Low levels of the Cornell potential for bottom–charm mesons, bounded by tangent power laws

In the continuum in three dimensions, H = −0.4∇² + V(r), in GeV and GeV⁻¹, for a reduced mass of 1.25, with V(r) = −0.25/r + 0.15r. A level (n,ℓ) has n radial nodes and angular momentum ℓ. Bound (0,0), (0,1), (1,0), (0,2), (1,1), (1,2), (0,4), (2,1) and (3,0), with errors relative to each level's kinetic energy.

Bounds are rounded outwards (lower ones down, upper ones up). Errors and gaps come from the printed numbers.

Here V′ = 0.25/r² + 0.15 is positive, and V″ = −0.5/r³. If V is a convex function of h(r), each tangent c + a h lies below V and bounds every level from below, by min–max. Concavity gives upper bounds. Any contact radius t is valid. The tables round the best t, and give the tangent's a and c, the level in the potential a h, and the bound that results. Errors are measured from the middle of the node count's intervals, in the last table.

For h = −1/r, rV″ + 2V′ = 0.3 is positive, so V is convex in h. Then a = 0.25 + 0.15t² and c = 0.3t. The Coulomb levels give E ≥ c − 0.625a²/N², with N = n + ℓ + 1. This is best where t³V′ = 0.25t + 0.15t³ equals 0.8N².
level | N | t | a | c | level of a h | lower | error
(0,0) | 1 | 1.43 | 0.5567 | 0.4290 | −0.1937 | 0.235 | 37%
(0,1) | 2 | 2.6 | 1.264 | 0.7800 | −0.2496 | 0.530 | 27%
(1,0) | 2 | 2.6 | 1.264 | 0.7800 | −0.2496 | 0.530 | 65%
(0,2) | 3 | 3.5 | 2.0875 | 1.0500 | −0.3026 | 0.747 | 20%
(1,1) | 3 | 3.5 | 2.0875 | 1.0500 | −0.3026 | 0.747 | 53%
(1,2) | 4 | 4.3 | 3.0235 | 1.2900 | −0.3571 | 0.932 | 43%
(0,4) | 5 | 5 | 4.000 | 1.5000 | −0.4000 | 1.100 | 13%
(2,1) | 4 | 4.3 | 3.0235 | 1.2900 | −0.3571 | 0.932 | 65%
(3,0) | 4 | 4.3 | 3.0235 | 1.2900 | −0.3571 | 0.932 | 82%

For h = r², rV″ − V′ = −0.75/r² − 0.15 is negative, so V is concave in h. Then a = 0.025(5 + 3t²)/t³ and c = 0.075(t − 5/t). The oscillator gives E ≤ c + M√(0.4a), with M = 4n + 2ℓ + 3. This is best where t³V′ = 0.25t + 0.15t³ equals 0.2M².
level | M | t | a | c | level of a h | upper | error
(0,0) | 3 | 2 | 0.05313 | −0.0375 | 0.4373 | 0.400 | 35%
(0,1) | 5 | 3 | 0.02963 | 0.1000 | 0.5443 | 0.645 | 16%
(1,0) | 7 | 3.9 | 0.021338 | 0.19635 | 0.64670 | 0.844 | 32%
(0,2) | 7 | 3.9 | 0.021338 | 0.19635 | 0.64670 | 0.844 | 10%
(1,1) | 9 | 4.6 | 0.01759 | 0.2635 | 0.7549 | 1.019 | 22%
(1,2) | 11 | 5.3 | 0.01499 | 0.3267 | 0.8518 | 1.179 | 17%
(0,4) | 11 | 5.3 | 0.01499 | 0.3267 | 0.8518 | 1.179 | 5.6%
(2,1) | 13 | 6 | 0.01308 | 0.3875 | 0.9403 | 1.328 | 22%
(3,0) | 15 | 6.6 | 0.0117984 | 0.4382 | 1.0305 | 1.469 | 27%

For h = r, V″ = −0.5/r³ is negative, so V is concave in h. Then a = 0.25/t² + 0.15 and c = −0.5/t. By scaling, E ≤ c + 0.4ε(2.5a)^(2/3), where ε is a node-count bound for −∇² + r.
level | ε | t | a | c | level of a h | upper | error
(0,0) | 2.3382 | 1.91 | 0.2185 | −0.2618 | 0.6250 | 0.364 | 19%
(0,1) | 3.3613 | 2.9 | 0.1797 | −0.1724 | 0.7887 | 0.617 | 5.2%
(1,0) | 4.088 | 3.6 | 0.1693 | −0.1389 | 0.9218 | 0.783 | 13%
(0,2) | 4.2482 | 3.8 | 0.167313 | −0.13158 | 0.95041 | 0.8189 | 2.1%
(1,1) | 4.8845 | 4.4 | 0.16291 | −0.1136 | 1.0735 | 0.960 | 5.4%
(1,2) | 5.6298 | 5.1 | 0.159612 | −0.0980 | 1.2206 | 1.123 | 3.1%
(0,4) | 5.7945 | 5.3 | 0.158900 | −0.09434 | 1.25252 | 1.1582 | 0.68%
(2,1) | 6.2077 | 5.6 | 0.15797 | −0.0893 | 1.3366 | 1.248 | 4.7%
(3,0) | 6.7868 | 6.2 | 0.15650 | −0.0806 | 1.4522 | 1.372 | 7.1%

A validated node count gives the true levels. They are shown with the gap between the best bounds above, the uncertified kinetic energy and mean radius, and the local power 1 + rV″/V′ there:
level | E between | envelope gap | ⟨T⟩ | ⟨r⟩ | power
(0,0) | 0.3196 and 0.3197 | 56% | 0.230 | 1.83 | 0.34
(0,1) | 0.6031 and 0.6032 | 32% | 0.268 | 2.90 | 0.67
(1,0) | 0.7405 and 0.7406 | 78% | 0.323 | 3.55 | 0.77
(0,2) | 0.81222 and 0.81223 | 23% | 0.319 | 3.77 | 0.79
(1,1) | 0.9401 and 0.9402 | 58% | 0.365 | 4.35 | 0.84
(1,2) | 1.1104 and 1.1105 | 46% | 0.411 | 5.07 | 0.88
(0,4) | 1.15535 and 1.15536 | 14% | 0.419 | 5.25 | 0.89
(2,1) | 1.2265 and 1.2266 | 70% | 0.453 | 5.60 | 0.90
(3,0) | 1.3368 and 1.3369 | 89% | 0.496 | 6.11 | 0.91

Of the eight steps between these levels in order of energy, the envelopes prove (0,0) < (0,1). Convexity in −1/r itself (Baumgartner–Grosse–Martin) puts (1,0) above (0,1), (1,1) above (0,2), (2,1) above (1,2) and (3,0) above (2,1), in fact by 0.14, 0.13, 0.12 and 0.11. Concavity in r² puts (1,0) below (0,2) and (1,2) below (0,4), in fact by 0.072 and 0.045.